Hydrogen in a narrow cone: local-energy bounds

In atomic units, H = −½∇² − 1/r acts in the 3D continuum region r < 4, cos θ > √(3/5), with ψ = 0 at r = 4 and ψ = 0 on the cone. Bound E, the second level with the angular factor 5cos³θ − 3cos θ, from both sides. Levels are counted within that sector.

Bounds, including intermediate ones, are rounded outwards (lower ones down, upper ones up). Gaps and shortfalls come from the printed numbers.

Removing the wall at r = 4 lowers every level, to the Coulomb level n = 3 + 2 = 5, so E ≥ −1²/(2·5²) = −0.02000. A share 0.096 of the kinetic energy holds −1/r above its level n = 4, −0.03125/0.096. The other 0.904 sees the empty cavity, whose second level exceeds 3.391, so E ≥ 0.904·3.391 − 0.03125/0.096 ≥ 2.739. The tangent 1/r ≤ (27/32)/r² + 8/27 turns the empty cavity's Bessel order 7/2 into 13/4. That function's second positive zero exceeds 10.09, so E ≥ 10.09²/32 − 8/27 ≥ 2.885.

The angular factor is an eigenfunction of the angular Laplacian with eigenvalue −12. Put r = 4x and write the radial function as r³ f(x). On 0 < x < 1,
  Hf = [−x f″ − 8f′ − 8f]/(32x).
The boundary condition is f(1) = 0. Any such f with one simple node and a bounded local energy e = Hf/f is the second eigenfunction of H − e, with eigenvalue 0, so E lies between the extremes of e. The node is put at x = 2/3. For e to stay finite, f needs f′(0) = −f(0) (the cusp), f″(1) = −8f′(1) and f″(2/3) = −12f′(2/3).

The simplest choice is f = 240 − 240x − 1720x² + 4096x³ − 3285x⁴ + 909x⁵ = (1 − x)(2 − 3x)(120 + 180x − 590x² + 303x³). Then e = (4110 − 3365x − 606x²)/(960 + 1440x − 4720x² + 2424x³), which is least at x = 1 and greatest at x = 0, so 139/104 ≤ E ≤ 4.28125.

Degree 7 allows:
  f = (1 − x)(2 − 3x)(8 + 12x − 24x² − 27x³ + 50x⁴ − 18x⁵) = 16 − 16x − 84x² + 102x³ + 163x⁴ − 367x⁵ + 240x⁶ − 54x⁷,
  f′ = −16 − 168x + 306x² + 652x³ − 1835x⁴ + 1440x⁵ − 378x⁶,
  f″ = −168 + 612x + 1956x² − 7340x³ + 7200x⁴ − 2268x⁵,
  32x·Hf = 1640x − 2388x² − 7988x³ + 20716x⁴ − 15784x⁵ + 3372x⁶ + 432x⁷,
  e = (205 + 214x − 771x² + 341x³ + 36x⁴)/(64 + 96x − 192x² − 216x³ + 400x⁴ − 144x⁵).
Expand both polynomials in x^j(1 − x)^(5 − j):
j | numerator | denominator | ratio
0 | 205 | 64 | 3.203
1 | 1239 | 416 | 2.978
2 | 2135 | 832 | 2.566
3 | 1362 | 424 | 3.212
4 | 286 | 96 | 2.979
5 | 25 | 8 | 3.125
The denominators are positive, so f has no other zero and e is a weighted mean of the ratios. Rows 2 and 3, rounded outwards, prove 2.566 ≤ E ≤ 3.213. Subdivision sharpens that to 2.848 ≤ E ≤ 3.204, with e least near x = 0.44.

The next level in the sector is Δ ≈ 2.41 higher. Polynomials that share a numerical solution's node, near x = 0.6603, are fitted to flatten e about its energy. Checked exactly, they give:
degree | lower | upper | gap/Δ | seconds
7 | 2.86 | 2.98 | 0.050 | 0.01
9 | 2.9189 | 2.9266 | 0.0032 | 0.02
11 | 2.92222 | 2.92259 | 1.5e-4 | 0.02
13 | 2.922387 | 2.922399 | 5.0e-6 | 0.04
16 | 2.922393090 | 2.922393134 | 1.8e-8 | 0.07

At E ≈ 2.922 the eigenfunction's series begins 1 − x − 4.75x² + 4.38x³ + 9.30x⁴ − 8.07x⁵, and f/16 begins 1 − x − 5.25x² + 6.38x³ + 10.2x⁴ − 22.9x⁵. The printed f of degree 7 has ⟨r⟩ ≈ 2.382, against 2.390 for the eigenfunction (both uncertified). Its bounds are 0.15 Δ apart, while its mean energy is only 3.3e-4 Δ below E (from unrounded values). With the node held at 2/3, the fit of degree 16 gives only 2.84 ≤ E ≤ 3.06, a gap of 0.091 Δ. The comparison bounds fall short of the best upper bound by 1.2 Δ (free atom), 0.076 Δ (shared kinetic energy) and 0.016 Δ (inverse-square tangent).

Local-energy bounds on the same level with ∂ψ/∂r = −σψ at r = 4:
σ | lower | upper
0 | 1.8741 | 1.8742
0.2 | 1.9339 | 1.9340
2 | 2.3579 | 2.3580
∞ (ψ = 0) | 2.9223 | 2.9224